(s + p)⊗t₁ᵤ pseudo-Jahn–Teller model: lowest level of a sector

A level |s⟩ (σz = −1) and three degenerate levels |i⟩ (σz = +1) are mixed by three degenerate vibrations aᵢ. Their number of quanta, N = Σaᵢ†aᵢ, has no cut-off, and in units of one quantum
H = N + 1.5σz + 0.8Σᵢ(|s⟩⟨i| + |i⟩⟨s|)(aᵢ + aᵢ†).
Enclose the lowest energy E among the states that H connects to |s⟩ with no quanta.

Bounds are rounded outwards (lower ones down, upper ones up). Gaps, misses and percentage errors come from the printed numbers.

Rotations and reflections leave one state for each N: (Σaᵢ†²)ʲ on the starting state for N = 2j, and Σaᵢ†|i⟩⟨s| on that for N = 2j+1. Raising an |s⟩ state gives Σaᵢaᵢ† = N + 3 as the squared norm, and lowering it gives N. In this chain d(n) = ⟨n|H|n⟩ and β(n) = ⟨n−1|H|n⟩², counting sites from 0.
d(2j) = 2j − 1.5, β(2j) = 0.64(2j).
d(2j+1) = (2j+1) + 1.5 = 2j + 2.5, β(2j+1) = 0.64(2j+3).
Thus d = −1.5, 2.5, 0.5, 4.5, 2.5, 6.5, 4.5, 8.5, … and β = 0, 1.92, 1.28, 3.2, 2.56, 4.48, 3.84, 5.76, ….

For any weight q > 0, a link can lower the energy by at most qψ(n)² + (β/q)ψ(n−1)², by a completed square. So H ≥ diag R, with R(n) = d(n) − q(n) − β(n+1)/q(n+1) and q(0) = 0. The weights q(2j) = 2j and q(2j+1) = 2j+3 give
R(2j) = 2j − 1.5 − 2j − 0.64 = −2.14,
R(2j+1) = 2j + 2.5 − (2j+3) − 0.64 = −1.14.
So R = −2.14, −1.14, −2.14, −1.14, −2.14, … and E ≥ R(0) = −2.14.

Now keep sites 0 to 5 exact. For the tail, q(2j) = 0.8(2j) and q(2j+1) = 0.8(2j+3) give
R(2j) = 2j − 1.5 − 0.8(2j) − 0.8 = 0.4j − 2.3,
R(2j+1) = 2j + 2.5 − 0.8(2j+3) − 0.8 = 0.4j − 0.7.
Beyond site 5, R(n) ≥ R(6) = −1.1 ≥ x = −2.001, so there the pivots of H − x, eliminated inwards by p(n) = d(n) − x − β(n+1)/p(n+1), are at least q(n). From q(6) = 4.8, rounding down:
p(5): 8.501 − 3.84/4.8 → 7.701
p(4): 4.501 − 4.48/7.701 → 3.919
p(3): 6.501 − 2.56/3.919 → 5.847
p(2): 2.501 − 3.2/5.847 → 1.953
p(1): 4.501 − 1.28/1.953 → 3.845
p(0): 0.501 − 1.92/3.845 → 0.001
All are positive, so E ≥ −2.001. The state ψ = (50, −18, 10, −3, 1) has Σψ² = 2934 and Σdψ² = −3750 + 810 + 50 + 40.5 + 2.5 = −2847, and the links subtract 2(900√1.92 + 180√1.28 + 30√3.2 + 3√2.56) ≥ 3018.3, so ⟨H⟩ ≤ (−2847 − 3018.3)/2934 ≤ −1.999.

The coupling lowers the level by S = d(0) − E ≈ 0.499. Each row is a separate certificate, whose pivots keep more digits than the worked ones.
last site kept | lower (pivots) | upper (chain cut there) | gap/S | time
1 | −2.017 | −1.933 | 0.17 | 4 ms
2 | −2.011 | −1.983 | 0.056 | 4 ms
3 | −2.0001 | −1.9975 | 0.0052 | 3 ms
5 | −1.999505 | −1.999473 | 6.4e-5 | 3 ms
6 | −1.9994991 | −1.9994956 | 7.0e-6 | 3 ms
8 | −1.999498054 | −1.999498036 | 3.6e-8 | 3 ms

The bound −2.14 misses by 28% of S, of which 81% is ⟨R⟩ − R(0) and 19% the dropped squares. Uncertified, ⟨N⟩ ≈ 0.197 and ⟨σz⟩ ≈ −0.772.

Second-order perturbation theory about site 0 gives −1.5 − 1.92/4 ≈ −1.9800, which is too high by 3.9% of S. Fourth order adds (1.92/4²)(1.92/4 − 1.28/2) ≈ −0.0192, and the sum, −1.9992, is too high by 0.060% of S.

With the couplings scaled by λ, new round weights, and the miss and S taken from each row's upper bound:
λ | bound from the least R | E | its miss/S
0.25 | −1.54000 | [−1.53008, −1.53007] | 33%
0.5 | −1.6600 | [−1.6213, −1.6212] | 32%
1.5 | −2.940 | [−2.678, −2.677] | 22%
2 | −4.060 | [−3.703, −3.702] | 16%
3 | −7.260 | [−6.819, −6.818] | 8.3%